Positive kernels for the spin-1 chain with Ising couplings 1/r³, short-range XX bonds and single-ion anisotropy

Each site n ∈ ℤ has a spin Sₙ of length 1 (ħ = 1), and

H = Σₙ Σᵣ J(r) SᶻₙSᶻₙ₊ᵣ + Σₙ [2 (SˣₙSˣₙ₊₁ + SʸₙSʸₙ₊₁) − 0.5 (Sᶻₙ)²],

with J(r) = 1/r³ for every r ≥ 1. Bound the ground-state energy per site, e, with no cut-off on the range.

Bounds are rounded outwards (lower ones down, upper ones up), and each term of a lower bound is rounded down. Gaps and percentages come from the printed numbers.

For a block of ℓ adjacent spins with total spin T, let Q(ℓ) = (Tᶻ)² ≥ 0. Summed over positions, it holds each pair at distance r < ℓ with weight 2(ℓ − r), and each (Sᶻₙ)² with weight ℓ. Since J = 1, 1/8, 1/27, 1/64, 1/125, 1/216, … is convex, the numbers a(ℓ) = [J(ℓ − 1) − 2J(ℓ) + J(ℓ + 1)]/2 are positive: a(4) ≈ 0.00689, a(5) ≈ 0.00213, a(6) ≈ 0.000828, a(7) ≈ 0.000376, …. Per site, the sum of a(ℓ)Q(ℓ) over ℓ ≥ 4 is ½G(0) (Sᶻₙ)² + Σᵣ G(r) SᶻₙSᶻₙ₊ᵣ, where G equals J for r ≥ 3 and continues inwards along a straight line, G(2) = 101/1728, G(1) = 23/288 and G(0) = 175/1728. G is called a positive kernel because this operator is nonnegative.

Taking that operator out of H leaves J − G = 265/288 at r = 1 and 115/1728 at r = 2, the short-range terms, and the self-energy −(175/3456) (Sᶻₙ)². This is the sum of the translates of

K = (265/576) (Sᶻ₁Sᶻ₂ + Sᶻ₂Sᶻ₃) + (115/1728) Sᶻ₁Sᶻ₃ + Sˣ₁Sˣ₂ + Sʸ₁Sʸ₂ + Sˣ₂Sˣ₃ + Sʸ₂Sʸ₃ − (1903/10368) [(Sᶻ₁)² + (Sᶻ₂)² + (Sᶻ₃)²],

and so at least K's lowest level per site. The sectors of K begin at −2.96575 for total Sᶻ = 0 (7 states), −2.815 for ±1 (6), −1.532 for ±2 (3) and 1507/3456 ≈ 0.436 for ±3 (1). So e ≥ −2.9658.

A matrix-product state of bond dimension 24, with blocks of over 49 spins bounded piecewise by Cauchy–Schwarz, gives e ≤ −2.722. It has ⟨Q(4)⟩ = 0.65, ⟨Q(5)⟩ = 0.68, ⟨Q(6)⟩ = 0.69, ⟨Q(7)⟩ = 0.70 and ⟨Q(12)⟩ = 0.73. Its Σ a(ℓ)⟨Q(ℓ)⟩ over 4 ≤ ℓ ≤ 49 is 0.0071, which is 3% of the gap from −2.722 down to −2.9658.

Using only blocks with ℓ ≥ 6 gives G(0), …, G(4) ≈ 0.0249, 0.0215, 0.0181, 0.0147, 0.01137, so J − G ≈ 0.9785, 0.1069, 0.0223, 0.0043. Sharing each remaining term unevenly among its copies on five spins gives

K = −0.1 Sᶻ₁Sᶻ₂ + 0.6 Sᶻ₂Sᶻ₃ + 0.5785 Sᶻ₃Sᶻ₄ − 0.1 Sᶻ₄Sᶻ₅ − 0.2 Sᶻ₁Sᶻ₃ + 0.5069 Sᶻ₂Sᶻ₄ − 0.2 Sᶻ₃Sᶻ₅ + 0.01115 Sᶻ₁Sᶻ₄ + 0.01115 Sᶻ₂Sᶻ₅ + 0.0043 Sᶻ₁Sᶻ₅ + 0.5 (Sˣ₁Sˣ₂ + Sʸ₁Sʸ₂) + 0.5 (Sˣ₂Sˣ₃ + Sʸ₂Sʸ₃) + 0.5 (Sˣ₃Sˣ₄ + Sʸ₃Sʸ₄) + 0.5 (Sˣ₄Sˣ₅ + Sʸ₄Sʸ₅) − 0.3 (Sᶻ₁)² + 0.0876 (Sᶻ₃)² − 0.3 (Sᶻ₅)².

The lowest sectors of K begin at −2.8070 for total Sᶻ = 0, −2.804 for ±1, −2.673 for ±2 and −2.185 for ±3. So e ≥ −2.8070 − 0.0002 (rounding of the couplings) = −2.8072.

Below, couplings that fit in a cluster are bounded by minimizing over density matrices with equal left and right marginals. The longer ones are each set to their least value, −J(r), or absorbed in a kernel that equals J at those distances. It is the straight line, or an optimized one that may hold any squares of weighted sums of 25 adjacent spins. A gap is the distance to −2.722 as a fraction of that bound's depth below the infinite-temperature energy of −1/3.

spins | ΣJ beyond the cluster | bond by bond | gap | straight line | gap | optimized | gap | its time
3 | 0.077 | −3.024 | 13% | −2.938 | 9.0% | −2.933 | 8.8% | 0.1 s
4 | 0.040 | −2.923 | 8.4% | −2.879 | 6.6% | −2.877 | 6.5% | 0.1 s
5 | 0.024 | −2.831 | 4.6% | −2.804 | 3.4% | −2.803 | 3.4% | 0.5 s

Altogether −2.803 ≤ e ≤ −2.722. The lower bound comes from the table's optimized entry for five spins, by a separate certificate that is not printed. On five spins the optimized kernel leaves a gap of 0.081, 1.3 times smaller than the 0.109 from bounding far bonds one by one. The kernels there, and the uncertified means of SᶻₙSᶻₙ₊ᵣ, are:

r | J | straight-line G | optimized G | mean with the optimized G | in the trial state
0 | – | 0.0249 | 0.0355 | – | –
1 | 1.0 | 0.0215 | 0.0332 | −0.286 | −0.296
2 | 0.13 | 0.0181 | 0.0275 | 0.009 | 0.053
3 | 0.037 | 0.0147 | 0.0205 | 0.009 | −0.037
4 | 0.016 | 0.0114 | 0.0136 | −0.286 | 0.008